A two-dimensional donor with Rashba and Dresselhaus couplings, in a Zeeman field

In effective atomic units, H = ½p² + 1.25σ_xp_y − 0.75σ_yp_x − 2σ_z − 1/r, with Pauli matrices σ. The Rashba and Dresselhaus constants are 1 and 0.25, with x along [110]. Enclose E, the lowest level with J_z = L_z + σ_z/2 ≡ 1/2 mod 2, in the 2D continuum.

Bounds, including intermediate ones, are rounded outwards (lower ones down, upper ones up), and each ε up to which W ≥ 0 is proved is rounded down. Gaps and percentages come from the printed numbers.

Without the attraction, H₀ has the lowest band ½p² − √((1.25p_y)² + (0.75p_x)² + 2²). At its minimum the spin lies along the field, and the energy is E₀ = −2.

Absorbing the coupling into a matrix gauge field costs at most (0.5625 + 1.5625)/2, so the diamagnetic inequality gives E ≥ −2 − 1.0625 − 2 = −5.0625. Giving 0.32p² to the attraction puts its lowest level in this sector, n = 1/2, at −2/0.64. Then the band of H₀ − 0.32p² starts at −1.25²/0.72 − 0.36·2²/3.125 ≥ −2.631. Together, E ≥ −5.756. From above, the trial function e^(−λr) with n, m, spin = 1/2, 0, ↑ has ⟨H⟩ = 0.5λ² − 2λ − 2, and λ = 2 gives E ≤ −4.

To prove E ≥ ε, show that H − ε has no negative eigenvalue. For a share t of the kinetic energy, write H − ε = [t(p² + λ²)/2 − 1/r] + W. The bracket is diagonal in the Sturmians, which are Coulomb functions with the common exponent λ and ⟨1/r⟩ = 1. Its entries are tλn − 1, with n = radial nodes + |m| + ½, so only the first few are negative. If W ≥ 0, then W ≥ WP(PWP)⁻¹PW for any projector P (Aronszajn), and with P on a few Sturmians that leaves a finite matrix. For one function φ, with w = ⟨s, Wφ⟩ on each Sturmian s, the determinant changes sign, so that one negative eigenvalue is lifted, if ⟨φ, Wφ⟩ + Σw²/(tλn − 1) < 0. Sturmians left out of a table have w = 0.

Take t = 0.54, λ = 3 and ε = −4.75. Then the band of H₀ − 0.27p² starts at −1.25²/0.92 − 0.46·2²/3.125 ≥ −2.28717. That is at least ε + tλ²/2 = −2.32, so W ≥ 0. For the single Sturmian φ with n, m, spin = 1/2, 0, ↑,
  Wφ = [0.69/r + 0.25 + 1.25σ_xp_y − 0.75σ_yp_x − 2σ_z]φ.
The table has each operator's element between s and φ at λ = 1. By scaling, w is their sum with the weights 0.25/3 ≈ 0.083333, 1.25, −0.75 and −2/3 ≈ −0.66667, plus 0.69 for s = φ.
s (n, m, spin) | overlap | σ_xp_y | σ_yp_x | σ_z | w | tλn − 1 | w²/(tλn − 1)
1/2, 0, ↑ | 1/2 | 0 | 0 | 1/2 | 0.3983 | −0.19 | −0.8350
3/2, 0, ↑ | −1/2 | 0 | 0 | −1/2 | 0.2917 | 1.43 | 0.05950
3/2, 1, ↓ | 0 | √2/4 | −√2/4 | 0 | 0.7071 | 1.43 | 0.3496
3/2, −1, ↓ | 0 | −√2/4 | −√2/4 | 0 | −0.1768 | 1.43 | 0.02186
The last column and ⟨φ, Wφ⟩ = 0.3983 add up to −0.0057 < 0. That lifts the bracket's only negative entry, so E ≥ −4.75.

A mixture φ = Σ c·s does better, at t = 0.5, λ = 3 and ε = −4.52. Then the band of H₀ − 0.25p² starts at −1.25²/1 − 0.5·2²/3.125 = −2.2025. That covers ε + tλ²/2 = −2.27. With ⟨X⟩ for ⟨s, Xφ⟩ at λ = 3,
  w = ⟨s, Wφ⟩ = 1.5·n·c + 0.02⟨1⟩ + 1.25⟨σ_xp_y⟩ − 0.75⟨σ_yp_x⟩ − 2⟨σ_z⟩.
s (n, m, spin) | c | ⟨1⟩ | ⟨σ_xp_y⟩ | ⟨σ_yp_x⟩ | ⟨σ_z⟩ | w | tλn − 1 | w²/(tλn − 1)
1/2, 0, ↑ | 20 | 3.6667 | −1.4142 | 0.70711 | 3.6667 | 5.4419 | −0.25 | −118.46
3/2, 0, ↑ | −2 | −4.33333 | 0 | 0 | −4.33333 | 4.0800 | 1.25 | 13.317
3/2, 1, ↓ | −3 | −1.5000 | 7.0711 | −7.0711 | 1.5000 | 4.3622 | 1.25 | 15.223
3/2, −1, ↓ | 1 | 0.500000 | −7.07107 | −7.07107 | −0.500000 | −0.27554 | 1.25 | 0.0607
5/2, 0, ↑ | 0 | 0.666667 | 1.41421 | −0.707107 | 0.666667 | 0.97809 | 2.75 | 0.348
5/2, 1, ↓ | 0 | 0.866025 | −1.22474 | 1.22474 | −0.866025 | −0.70011 | 2.75 | 0.178
5/2, −1, ↓ | 0 | −0.2886751 | 1.224745 | 1.224745 | 0.2886751 | 0.029249 | 2.75 | 3.11e-4
5/2, 2, ↑ | 0 | 0 | −2.5981 | −2.5981 | 0 | −1.2991 | 2.75 | 0.614
5/2, −2, ↑ | 0 | 0 | −0.86603 | 0.86603 | 0 | −1.7321 | 2.75 | 1.0910
Here Σ cw = 87.32 and the last column sums to −87.63. Their total is negative, so E ≥ −4.52.

Now P takes all Sturmians with n ≤ N. The upper bound is Rayleigh–Ritz's in the same shells, with its own λ, and both are checked in interval arithmetic.
N | functions | λ | t | lower | upper | gap/binding | seconds, given λ
1/2 | 1 | 3 | 0.54 | −4.75 | −4.00 | 0.30 | 0.009
3/2 | 4 | 2.8 | 0.55 | −4.5001 | −4.483 | 0.0068 | 0.009
5/2 | 9 | 2.5 | 0.62 | −4.49690 | −4.4954 | 6.0e-4 | 0.01
9/2 | 25 | 2.5 | 0.62 | −4.49649190 | −4.4964889 | 1.2e-6 | 0.01
13/2 | 49 | 3 | 0.5 | −4.4964912801 | −4.4964912747 | 2.2e-9 | 0.01
The binding energy obeys 2.4964912747 ≤ E₀ − E ≤ 2.4964912801, and relative gaps use its lower end. The earlier lower bounds fall short of the best upper one by 23% (diamagnetic inequality), 50% (shared kinetic energy), 10% (one-function projection) and 0.94% (mixture).

Perturbation theory from −2 adds −2 at first order, and −1.0625 (|m| = 1) at second order. Its total, −5.063, is below the best lower bound by 23% of the binding energy.

At N = 5/2 and λ = 2.5, a small t leaves more Sturmians with tλn < 1, and a large t makes W ≥ 0 fail sooner:
t | 1/(tλ) | W ≥ 0 is proved up to ε = | lower
0.06 | 6.67 | −2.188 | none found
0.2 | 2.00 | −2.625 | −4.508
0.3 | 1.33 | −2.950 | −4.5007
0.62 | 0.645 | −4.480 | −4.49690
0.81 | 0.494 | −6.887 | −6.89

The best Ritz function's moments (uncertified), with the first trial's in brackets, are ⟨1/r⟩ ≈ 4.43 (4.00), ⟨r⟩ ≈ 0.434 (0.500), ⟨σ_xp_y⟩ ≈ −0.653 (0), ⟨σ_yp_x⟩ ≈ 0.332 (0) and ⟨σ_z⟩ ≈ 0.875 (1.00). The weights of abs(m) = 0, 1 and 2 are 0.9351, 0.0623 and 0.0024, with the rest at higher abs(m).

Other levels, bounded the same way:
sector | level | lower | upper | level − E ≥ | ≤
J_z ≡ −1/2 mod 2 | 1 | −2.7614 | −2.7613 | 1.7350 | 1.7352

Varying the Zeeman field:
Zeeman field | E₀ | binding at least | at most
0 | −0.78125 | 2.1817 | 2.1819
1 | −1.10125 | 2.5594 | 2.5596
2 | −2 | 2.4964 | 2.4965
4 | −4 | 2.3295 | 2.3296
8 | −8 | 2.1973 | 2.1974
So the binding energy isn't monotonic in it.